Concavity between exact solutions for a quadratic-plus-sextic potential in two dimensions

(a) A particle in two dimensions has H = −∇² + V with V = 9r⁶ − 18r² (ħ²/2m = 1). E₀ is its lowest energy. Enclose E₀ using nearby potentials whose lowest states are known in closed form.
(b) A particle in two dimensions has H = −∇² + V with V = 9r⁶ − 24r² (ħ²/2m = 1). E₀ is its lowest energy with angular momentum ℓ = 1. The rest is as in (a).
(c) A particle in two dimensions has H = −∇² + V with V = 9r⁶ − 30r² (ħ²/2m = 1). E₀ is its lowest energy with angular momentum ℓ = 2. The rest is as in (a).

Bounds, including those on roots, are rounded outwards (lower ones down, upper ones up). Gaps and percentages come from the rounded numbers as printed.

(a) The ground state has no node, so work among radial states. Here ∇²ψ = ψ″ + ψ′/r, with weight r.

Let λ be the coefficient of r² in V, here −18. The lowest level E(λ) is a minimum of linear functions, so it is concave. With φ = e^(−3r⁴/4),
  Hφ = [(λ + 12)r²]φ
  H(r²φ) = [(λ + 24)r⁴ − 4]φ
  H(r⁴φ) = [(λ + 36)r⁶ − 16r²]φ
At λ = −12N − 12, H keeps polynomials of degree N in r², times φ. The N + 1 eigenfunctions so found have at most N nodes, so they are the lowest.

N = 0, λ = −12: E = 0.

N = 1, λ = −24: the matrix [[0, −4], [−12, 0]] has the characteristic polynomial E² − 48, with lowest root −4√3, between −6.9283 and −6.9282.

N = 2, λ = −36: the matrix [[0, −4, 0], [−24, 0, −16], [0, −12, 0]] has the characteristic polynomial E(E² − 288), with lowest root −12√2, between −16.9706 and −16.9705.

The chord from N = 0 to 1 lies under the curve, so E₀ ≥ (1/2)(−6.9283) ≥ −3.4642. The chord from N = 2 to 1, continued, lies over it: E₀ ≤ (3/2)(−6.9282) − (1/2)(−16.9706) ≤ −1.907.

A trial state does better. Take ψ = (1 + 4r²)φ with φ = e^(−2r²), so that ψ′/φ = 4r − 16r³. Averaging over the normalized φ², ⟨rⁿ⁺²⟩/⟨rⁿ⟩ = (n + 2)/8, so ⟨r²⟩ = 1/4, ⟨r⁴⟩ = 1/8, ⟨r⁶⟩ = 3/32, ⟨r⁸⟩ = 3/32 and ⟨r¹⁰⟩ = 15/128. Then
  norm = ⟨16r⁴ + 8r² + 1⟩ = 2 + 2 + 1 = 5
  kinetic = ⟨256r⁶ − 128r⁴ + 16r²⟩ = 24 − 16 + 4 = 12
  potential = ⟨144r¹⁰ + 72r⁸ − 279r⁶ − 144r⁴ − 18r²⟩ = 135/8 + 27/4 − 837/32 − 18 − 9/2 = −801/32
and E₀ ≤ (12 − 801/32)/5 = −417/160 < −2.6062.

So −3.4642 ≤ E₀ ≤ −2.6062, a gap of 13% of the zero-point energy (6.70). Numerically (uncertified) E₀ ≈ −3.09348. On the same scale the lower bound misses it by 5.5%, and the upper bounds −1.9070 and −2.6062 by 18% and 7.3%.

(b) Writing ψ = re^(iθ)f(r) makes f a radial function in 4 dimensions, with ∇²f = f″ + 3f′/r and weight r³.

Let λ be the coefficient of r² in V, here −24. With φ = e^(−3r⁴/4),
  Hφ = [(λ + 18)r²]φ
  H(r²φ) = [(λ + 30)r⁴ − 8]φ
  H(r⁴φ) = [(λ + 42)r⁶ − 24r²]φ
At λ = −12N − 18, H keeps polynomials of degree N in r², times φ.

N = 0, λ = −18: E = 0.

N = 1, λ = −30: the matrix [[0, −8], [−12, 0]] has the characteristic polynomial E² − 96, with lowest root −4√6, between −9.798 and −9.7979.

N = 2, λ = −42: the matrix [[0, −8, 0], [−24, 0, −24], [0, −12, 0]] has the characteristic polynomial E(E² − 480), with lowest root −4√30, between −21.909 and −21.9089.

The chord from N = 0 to 1 lies under the curve, so E₀ ≥ (1/2)(−9.798) ≥ −4.899. The chord from N = 2 to 1, continued, lies over it: E₀ ≤ (3/2)(−9.7979) − (1/2)(−21.909) ≤ −3.7423.

A trial state does better. Take f = (1 + 10r²)φ with φ = e^(−5r²/2), so that f′/φ = 15r − 50r³. Averaging over the normalized φ², ⟨rⁿ⁺²⟩/⟨rⁿ⟩ = (n + 4)/10, so ⟨r²⟩ = 2/5, ⟨r⁴⟩ = 6/25, ⟨r⁶⟩ = 24/125, ⟨r⁸⟩ = 24/125 and ⟨r¹⁰⟩ = 144/625. Then
  norm = ⟨100r⁴ + 20r² + 1⟩ = 24 + 8 + 1 = 33
  kinetic = ⟨2500r⁶ − 1500r⁴ + 225r²⟩ = 480 − 360 + 90 = 210
  potential = ⟨900r¹⁰ + 180r⁸ − 2391r⁶ − 480r⁴ − 24r²⟩ = 5184/25 + 864/25 − 57384/125 − 576/5 − 48/5 = −42744/125
and E₀ ≤ (210 − 42744/125)/33 = −5498/1375 < −3.9985.

So −4.8990 ≤ E₀ ≤ −3.9985, a gap of 8.6% of the height above the bottom of the well (10.5). Numerically (uncertified) E₀ ≈ −4.61475. On the same scale the lower bound misses it by 2.7%, and the upper bounds −3.7423 and −3.9985 by 8.3% and 5.9%.

(c) Writing ψ = r²e^(2iθ)f(r) makes f a radial function in 6 dimensions, with ∇²f = f″ + 5f′/r and weight r⁵.

Let λ be the coefficient of r² in V, here −30. With φ = e^(−3r⁴/4),
  Hφ = [(λ + 24)r²]φ
  H(r²φ) = [(λ + 36)r⁴ − 12]φ
  H(r⁴φ) = [(λ + 48)r⁶ − 32r²]φ
At λ = −12N − 24, H keeps polynomials of degree N in r², times φ.

N = 0, λ = −24: E = 0.

N = 1, λ = −36: the matrix [[0, −12], [−12, 0]] has the characteristic polynomial (E − 12)(E + 12), with lowest root −12.

N = 2, λ = −48: the matrix [[0, −12, 0], [−24, 0, −32], [0, −12, 0]] has the characteristic polynomial E(E² − 672), with lowest root −4√42, between −25.923 and −25.9229.

The chord from N = 0 to 1 lies under the curve, so E₀ ≥ (1/2)(−12) ≥ −6. The chord from N = 2 to 1, continued, lies over it: E₀ ≤ (3/2)(−12) − (1/2)(−25.923) ≤ −5.0385.

A trial state does better. Take f = φ = r³ e^(−3r²), so that f′/φ = 3/r − 6r. Averaging over the normalized φ², ⟨rⁿ⁺²⟩/⟨rⁿ⟩ = (n + 12)/12, so ⟨1/r²⟩ = 6/5, ⟨r²⟩ = 1 and ⟨r⁶⟩ = 14/9. Then
  kinetic = ⟨36r² − 36 + 9/r²⟩ = 36 − 36 + 54/5 = 54/5
  potential = ⟨9r⁶ − 30r²⟩ = 14 − 30 = −16
and E₀ ≤ 54/5 − 16 = −26/5 = −5.2.

So −6.0000 ≤ E₀ ≤ −5.2000, a gap of 5.2% of the height above the bottom of the well (15.3). Numerically (uncertified) E₀ ≈ −5.76167. On the same scale the lower bound misses it by 1.6%, and the upper bounds −5.0385 and −5.2000 by 4.7% and 3.7%.